Sum-rule bounds on the frontier π polarizability of 1,4-dinitrobenzene

1,4-Dinitrobenzene, C₆H₄N₂O₄, has the SMILES O=[N+]([O-])c1ccc([N+](=O)[O-])cc1, whose order numbers its heavy atoms. It is held planar, with these (y, z) in Å and their images under y → −y and z → −z: O1 (1.09, 3.41), N2 (0, 2.84), C4 (0, 1.37), C5 (1.22, 0.70). Hydrogens lie on the outer bisectors, with C–H = 1.09 Å. Ĥ is the Coulomb Hamiltonian of 8 of its 14 valence π electrons (78 electrons in all are frozen) in 9 orbitals: π₄² π₅² π₆² π₇² of Hartree–Fock (RHF) in 6-31G, and the 5 virtual π combinations closest to the STO-3G space. Its rounded integrals define a finite-basis problem, not the continuum one. Energies are in Eh, with totals counted from E(RHF) = −637.317 Eh. The Fock levels are π₄ −0.467, π₅ −0.467, π₆ −0.428 (32% each on C4 and C7), π₇ −0.404, π₈ 0.033 (12% each on N2 and N8), π₉ 0.094 (21% each on N2 and N8), π₁₀ 0.158, π₁₁ 0.202 (22% each on C4 and C7) and π₁₂ 0.387. Percentages are uncertified weights of orbitals on atoms and, below, of vectors in excitations i → a of the RHF determinant (only the largest are listed).

ψ is the lowest of 1368 ¹Ag states (in D₂h). An excited state n, at ω above it, has strength s = |⟨n|Y|ψ⟩|², where Y sums the electrons' coordinates. Bound α_yy = 2Σs/ω, and likewise α_zz, in atomic units, from the sums m_k = Σsωᵏ, which are expectation values in ψ, and a sharp floor under ω. Bounds are rounded outwards. Widths are taken from the printed bounds; other table entries, intermediate steps and diagnostics use unrounded values.

Y takes ψ into 1308 excited ¹B₂u states, as 21% π₅ → π₉, 18% π₄ → π₈ and 17% π₆ → π₁₀. The lowest (50% π₇ → π₈) has ω ≥ Δ = 0.264. Both ψ and Δ come from an untimed diagonalization, and are then verified. The sums are m₀ = 9.41783, m₁ = 4.31195, m₂ = 2.03379 and m₃ = 1.00403. Putting every ω at Δ gives Unsöld's α_yy ≤ 2m₀/Δ = 18.836/0.264 ≈ 71.4. The mean is a₁ = m₁/m₀ = 0.45785, so by convexity α_yy ≥ 18.836/0.45785 ≈ 41.1. With the variance b₁² = m₂/m₀ − a₁² ≈ 0.00632, the worst case is a 2×2 matrix with elements a₁, b₁ and a* that has one level at Δ. That needs a* = 0.264 + 0.00632/(0.45785 − 0.264) ≈ 0.2966, so α_yy ≤ 18.836/(0.45785 − 0.00632/0.2966) ≈ 43.2. From m₃ the true element is a₂ ≈ 0.7654, and 18.836/(0.45785 − 0.00632/0.7654) ≈ 41.89 is a lower bound again. In general the sums through m_2k fix k Lanczos steps, and α_yy = 2m₀/(a₁ − b₁²/(a₂ − b₂²/…)). As the derivatives of 1/ω alternate in sign, this is too low when cut off after a_k (Gauss), and too high when closed by the a* that puts a pole at Δ (Radau):
k | a_k | b_k | a* | α_yy ≥ | ≤ | width/middle
1 | 0.4578 | 0.07953 | 0.2966 | 41.1 | 43.2 | 5.0%
2 | 0.7654 | 0.3031 | 0.4600 | 41.89 | 42.17 | 0.67%
3 | 0.7020 | 0.3542 | 0.7822 | 42.055 | 42.116 | 0.14%
4 | 1.252 | 0.4916 | 0.7788 | 42.088 | 42.103 | 0.036%
5 | 1.388 | 0.6285 | 0.9126 | 42.0950 | 42.0992 | 0.010%

The 5 steps take 9 ms. At k = 2, Gauss puts the rounded strengths 8.891 at 0.438 and 0.526 at 0.785, and Radau 0.445 at 0.264, 8.804 at 0.458 and 0.169 at 0.961. The uncertified spectrum's main lines are 1.05 at 0.428 (48% π₅ → π₉), 1.69 at 0.457 (38% π₇ → π₁₁) and 4.90 at 0.463 (31% π₄ → π₈). Radau's pole at Δ gives 8.0% of its bound, and the real level 3.1% of α_yy. The upper side has 26% of the unrounded slack. The oscillator strengths sum to 2m₁ = 8.62, against 8 active electrons, and Kirkwood's continuum formula 4m₀²/8 = 44.35 is no lower bound here: it exceeds the upper one.

Z takes ψ into 1308 excited ¹B₁u states, as 47% π₆ → π₈ and 31% π₇ → π₁₀. The lowest (79% π₆ → π₈) has ω ≥ Δ = 0.309. Here m₀ = 6.653, so α_zz ≤ 13.31/0.309 ≈ 43.1, and then:
k | a_k | b_k | a* | α_zz ≥ | ≤ | width/middle
1 | 0.3834 | 0.1121 | 0.4777 | 34.7 | 37.3 | 7.2%
2 | 0.8264 | 0.2848 | 0.5417 | 36.13 | 36.48 | 0.96%
3 | 0.7753 | 0.4083 | 1.022 | 36.355 | 36.425 | 0.19%

By each table's last row, the difference α_yy − α_zz lies in [5.6700, 5.7442], and its sign is settled at k = 1. At a frequency ν < 0.264, 2/ω becomes 1/(ω − ν) + 1/(ω + ν). At k = 5, the ν² coefficient of α_yy lies in [225.14, 225.94], and α_yy(ν) in:
ν | k = 1 | k = 2 | k = 5
0.079 | [42.4, 45.1] | [43.26, 43.69] | [43.555, 43.567]
0.16 | [46.8, 53.1] | [48.1, 49.5] | [48.947, 49.042]
0.24 | [56.7, 102.5] | [59.3, 72.9] | [63.2, 67.1]